Sharing out the kinetic energy in HeH₃⁴⁺ as a trigonal pyramid

Nuclei 1–3 (charge 1) are at height z = 0, 0.9 from the z axis, at azimuths 0°, 120° and 240°; nucleus 4 (charge 2) is at (0,0,1.8). They are held fixed. An electron in ℝ³, at distances r₁, …, r₄ from them, has H = −½Δ − 1/r₁ − 1/r₂ − 1/r₃ − 2/r₄ in atomic units. How well do fragments of fewer than 4 nuclei bound its ground energy E from below?

Bounds are rounded outwards (lower ones down, upper ones up). Gaps, and the percentages of them closed, come from the printed bounds.

The point group C₃v makes the sites within {1–3} equivalent. The distances are
site | to 1 | to 2 | to 3 | to 4
1 | 0 | 1.56 | 1.56 | 2.01
4 | 2.01 | 2.01 | 2.01 | 0

If H is an average of Hamiltonians with charges on fewer sites, E is at least the average of their ground energies, since H's ground state is a trial state for each of these fragments. If each fragment's weight is shared among its images under C₃v, it's enough to match the total charges 3 on {1–3} and 2 on {4}. Single atoms do best with charge 5 each and the weights 3/5 and 2/5, which gives E ≥ −12.5. For more sites, a search with linear programs picks weights, and charges in steps of 0.5. Pairs are certified in spheroidal coordinates, larger fragments by Birman–Schwinger.

With all pairs:
−½Δ − 2.5/r₁ − 2.5/r₂ (sites 1.56 apart) ≥ −5.035, weight 1/5
−½Δ − 2.5/r₁ − 2.5/r₄ (sites 2.01 apart) ≥ −4.517, weight 4/5
The charges add up: (1/5)(5) + (4/5)(2.5) = 3 on {1–3}; (4/5)(2.5) = 2 on {4}. So E ≥ −(1/5)(5.035) − (4/5)(4.517) ≥ −4.621.

With triples:
−½Δ − 1.5/r₁ − 1.5/r₂ − 2/r₄ (sites 1.56, 2.01, 2.01 apart) ≥ −3.667, weight 1
Its images average to H, so E ≥ −3.667.

All 4 nuclei together, with 16 Sturmian shells each, give −3.601 ≤ E ≤ −3.589 in 3.0 s. Gaps are measured from −3.589.
fragments | site sets tried | lower | gap/(−E) | previous gap closed | time
atoms | 2 | −12.5 | 248% | – | –
all pairs | 2 | −4.621 | 29% | 88% | 0.1 s
triples | 2 | −3.667 | 2.2% | 92% | 6.9 s

By weight, the chosen pairs are 1.92 apart, against 1.79 over all 6 pairs. Searching again without one pair and its equivalents takes −4.621 to −7.181 for {1,4} and −5.503 for {1,2}. The pair bound lets each fragment choose its own state, with these uncertified moments:
state | ⟨−½Δ⟩ | ⟨1/r⟩ at 1–3 | ⟨1/r⟩ at 4
{1,2}, charges 2.5, 2.5 | 2.75 | 1.56 | –
{1,4}, charges 2.5, 2.5 | 2.76 | 1.46 | 1.46
all 4 | 1.7 | 0.606 | 1.74
On average they pay 2.76 of kinetic energy for 7.38 of attraction, where the real state pays 1.7 for 5.3.

The nuclei repel by at least 4.905, so the −4.621 from all pairs, unlike the atoms' bound, puts this geometry above −2, the energy of He⁺ and 3 distant bare nuclei.